Boundary terms in a cluster bound for the Hubbard model with correlated hopping on a chain with hexagons and six sites per cell at n = 1

Spin-½ electrons move on an infinite one-dimensional lattice with sites A, B, C, D, E and F in each cell. Each cell's bonds, with the far end's cell offset in brackets, are of three types:
  α: A–B, A–C, D–F, D–E(1)
  β: A–D
  γ: B–E, F–C(1)
Coordination numbers are 3 for A and D, and 2 for B, C, E and F.

  H = Σ_bonds [−t T_ij + κ(X_ij + X_ji)] + Σ_sites U d_i,

with T_ij = Σ_σ (c†_iσ c_jσ + h.c.), n_i = n_i↑ + n_i↓, d_i = n_i↑ n_i↓ and X_ij = Σ_σ (c†_iσ c_jσ + h.c.) n_i,−σ. Here t = 1, κ = 0.6 and U = 4. There is n = 1 electron per site, and e is the ground-state energy per site.

Take the cluster A0 D0 F0 B1 C1 E1, with sites numbered 1 to 6 in that order. Sites are named by position, so B1 is site B of cell 1. Which equalities between the means of equivalent operators raise its lower bound on e most, starting from equal weights?

Bounds are rounded outwards (lower ones down, upper ones up), and a tiny safety margin can shift even round values. Gaps and percentages come from the printed numbers.

Averaging a ground state over the lattice's symmetries keeps its energy and gives equivalent terms equal means. The equivalent sites are A ~ D and B ~ C ~ E ~ F. So if a cluster operator h has the same total coefficient, for each type of term, as one cell of H − μ Σ n_i, then 6e − 6μ = ⟨h⟩, which is at least the lowest level λ of h over all sectors of particle number and Sᶻ. Each bound has its own best μ, and a cluster's means refer to a mixture of the lowest states of h with the right density. The cluster has the bonds α 23 26, β 12, γ 35 46. Equal weights give
  h = −2(T_23 + T_26) − (T_12 + T_35 + T_46) + 4(d_1 + d_2 + d_3 + d_4 + d_5 + d_6) + 1.2(X_23 + X_26 + X_32 + X_62) + 0.6(X_12 + X_21 + X_35 + X_46 + X_53 + X_64) − μ[(n_1 + n_2 + n_3 + n_4 + n_5 + n_6)],
and e ≥ −0.1854 at μ ≈ 2.56. The largest sector has 400 states. Some of the means that should agree are (uncertified)
  d_1 0.015, d_2 0.065;
  d_3 0.058, d_4 0.019;
  X_12 0.224, X_21 0.157;
  X_35 0.256, X_46 0.311;
  n_1 1.007, n_2 0.964.

Upper bounds come from trial states. Uncorrelated sites, filled at random so as to minimize just the on-site terms, have energy 0. A Hartree–Fock state (local spins up to 0.48, hardly any net spin) gives e ≤ −0.0920. Matrix-product states of bond dimension 16, 40 and 100 give e ≤ −0.1176, −0.1206 and −0.1207. A gap is the distance from a lower bound to −0.1207, relative to the energy 0.1207 gained over the uncorrelated sites.

If operators O₁ and O₂ are equivalent in the lattice, a multiple of O₁ − O₂ may be added to h, and the best one forces ⟨O₁⟩ = ⟨O₂⟩. Below, operators are averaged over the permutations generated by (3 6)(4 5). We write S_i for the spin at i, Y_ij = Σ_σ (c†_iσ c_jσ + h.c.)(n_i,−σ − n_j,−σ)² and S_ij = ½ c†_i σ c_j + h.c. (σ being the Pauli matrices). For the five types of operator whose means disagree most, among simple ones on up to three orbitals, imposing just the most violated relation gives
  S_4·S_36 − S_3·S_45, with mean 0.143: e ≥ −0.1783;
  X_36 − X_45, with mean 0.088: e ≥ −0.1821;
  X_12 − X_21, with mean 0.067: e ≥ −0.1850;
  n_1 d_2 − n_2 d_1, with mean 0.057: e ≥ −0.1768;
  X_46 − X_35, with mean 0.055: e ≥ −0.1850.
Each step below makes such trials and keeps the best, reoptimizing all coefficients. An arrow is a translation, and ~ another symmetry.
step | O₁ | O₂ | their sites | ⟨O₁⟩, ⟨O₂⟩ before | both after | lower bound | its rise as a share of the starting gap
1 | n_1 d_2 | n_2 d_1 | A0 D0 ~ D0 A0 | 0.060, 0.003 | 0.031 | −0.1768 | 13%
2 | n_1 | n_2 | A0 ~ D0 | 1.054, 0.917 | 0.998 | −0.1605 | 25%
3 | X_21 | X_12 | D0 A0 ~ A0 D0 | 0.416, 0.229 | 0.267 | −0.1529 | 12%
4 | S_4·S_36 | S_3·S_45 | B1 F0 E1 ~ F0 B1 C1 | 0.094, 0.009 | 0.050 | −0.1497 | 4.9%
5 | n_4 | n_3 | B1 ~ F0 | 1.008, 0.985 | 0.998 | −0.1487 | 1.5%
6 | n_4 d_3 | n_3 d_4 | B1 F0 ~ F0 B1 | 0.035, 0.017 | 0.031 | −0.1386 | 16%
7 | n_3 T_46 | n_4 T_35 | F0 B1 E1 ~ B1 F0 C1 | 0.725, 0.695 | 0.706 | −0.1376 | 1.5%
8 | X_35 | X_46 | F0 C1 ~ B1 E1 | 0.374, 0.334 | 0.348 | −0.1373 | 0.5%
9 | X_43 | X_34 | B1 F0 ~ F0 B1 | −0.039, −0.109 | −0.036 | −0.1369 | 0.6%
10 | d_2 | d_1 | D0 ~ A0 | 0.046, 0.038 | 0.039 | −0.1352 | 2.6%
11 | n_3 S_4·S_6 | n_4 S_3·S_5 | F0 B1 E1 ~ B1 F0 C1 | −0.529, −0.538 | −0.529 | −0.1342 | 1.5%
12 | S_3·S_46 | S_4·S_35 | F0 B1 E1 ~ B1 F0 C1 | 0.009, −0.007 | 0.0003 | −0.1335 | 1.1%
13 | X_36 | X_45 | F0 E1 ~ B1 C1 | 0.014, −0.001 | 0.013 | −0.1335 | 0%
14 | T_45 | T_36 | B1 C1 ~ F0 E1 | 0.014, −0.015 | −0.010 | −0.1327 | 1.2%
15 | Y_36 | Y_45 | F0 E1 ~ B1 C1 | −0.008, −0.017 | −0.007 | −0.1325 | 0.3%

At step 2 the largest mismatch, 0.192 between X_12 and X_21, would have gained 0.0027, against 0.0163 for the one kept. Steps 1, 4, 6, 7, 9, 11, 12, 13, 14 and 15 bring in operators that h did not contain. Rounded to three decimals, the final certificate, at μ = 3.362, adds to h
  −0.043(n_1 d_2 − n_2 d_1) + 3.29(n_1 − n_2) + 0.19(X_21 − X_12) + 0.148(S_4·S_36 − S_3·S_45) + 3.667(n_4 − n_3) + 4.774(n_4 d_3 − n_3 d_4) + 0.139(n_3 T_46 − n_4 T_35) + 0.435(X_35 − X_46) − 0.1(X_43 − X_34) + 4.002(d_2 − d_1) + 1.235(n_3 S_4·S_6 − n_4 S_3·S_5) + 0.552(S_3·S_46 − S_4·S_35) + 0.779(X_36 − X_45) + 0.624(T_45 − T_36) + 0.195(Y_36 − Y_45).
With 0, 1, 2, … electrons the lowest levels are about 0.00, −9.21, −15.09, −18.36, −20.58, −20.967, −20.967, −20.967, −20.91, −20.54, −19.83, −18.26, −16.34. The proved minimum gives e ≥ [−20.9671 + 3.362 × 6]/6 ≥ −0.1326. A separate certificate, not shown, has less rounded coefficients, and its own minimum over all particle numbers gives −0.1325.

Optimizing the weights of H's terms imposes 6 relations and gives −0.1321. Whole families, with P_ij = c†_i↑ c†_i↓ c_j↓ c_j↑ + h.c. and R_kij = c†_k↑ c†_k↓ (c_i↓ c_j↑ + c_j↓ c_i↑) + h.c., add to that:
family | more relations | lower bound | share of that gap closed
+ d_k S_i·S_j | 3 | −0.1318 | 2.6%
+ n_k S_i·S_j | 3 | −0.1319 | 1.8%
+ S_k·S_ij | 3 | −0.1320 | 0.9%
+ R_kij | 3 | −0.1320 | 0.9%
+ S_i·S_j | 1 | −0.1320 | 0.9%
+ the families on up to two orbitals together | 12 | −0.1318 | 2.6%
+ the families on up to three orbitals together | 31 | −0.1314 | 6.1%
The single families' largest mismatches at the optimized weights are d_4 S_5·S_6 −0.001 against d_3 S_5·S_6 −0.005; n_3 S_4·S_5 0.139 against n_4 S_3·S_6 0.132; S_3·S_45 0.058 against S_4·S_36 0.047; R_345 −0.007 against R_436 −0.009; S_4·S_5 0.138 against S_3·S_6 0.132.
The families n_i d_j, X_ij, n_i n_j, P_ij, d_k T_ij, n_k n_i n_j, T_ij, Y_ij, d_i d_j and n_k T_ij, with 18 relations in all, gain next to nothing alone and have no row. The last row took 2 s from a warm start, and the 15 chosen relations reach 98% of its gain over their starting point.

The gap 0.0107 of the best bound splits among the terms of H by the difference of their uncertified means:
term | coefficient per site | mean in the bound | in the best trial state | part of the gap
d_i on A and D | 4/3 | 0.03744 | 0.03138 | −0.00808
d_i on B, C, E and F | 8/3 | 0.03076 | 0.02741 | −0.00893
T_ij on α bonds | −2/3 | 0.50384 | 0.51634 | −0.00833
X_ij on α bonds with i on A and D | 0.4 | 0.24302 | 0.25079 | 0.00311
X_ij on α bonds with i on B, C, E and F | 0.4 | 0.25621 | 0.26422 | 0.00320
T_ij on β bonds | −1/6 | 0.57671 | 0.34305 | 0.03894
X_ij on β bonds | 0.2 | 0.28385 | 0.16599 | −0.02357
T_ij on γ bonds | −1/3 | 0.66244 | 0.55230 | 0.03671
X_ij on γ bonds | 0.4 | 0.33275 | 0.27664 | −0.02244
These approximate parts add up to 0.01061.

Result: −0.1314 ≤ e ≤ −0.1207, a gap of 8.9%. The lower bound comes from adding the families on up to three orbitals together, by a separate certificate that is not shown. The best mean-field energy found, −0.0920, is too high by 0.0287 to 0.0394.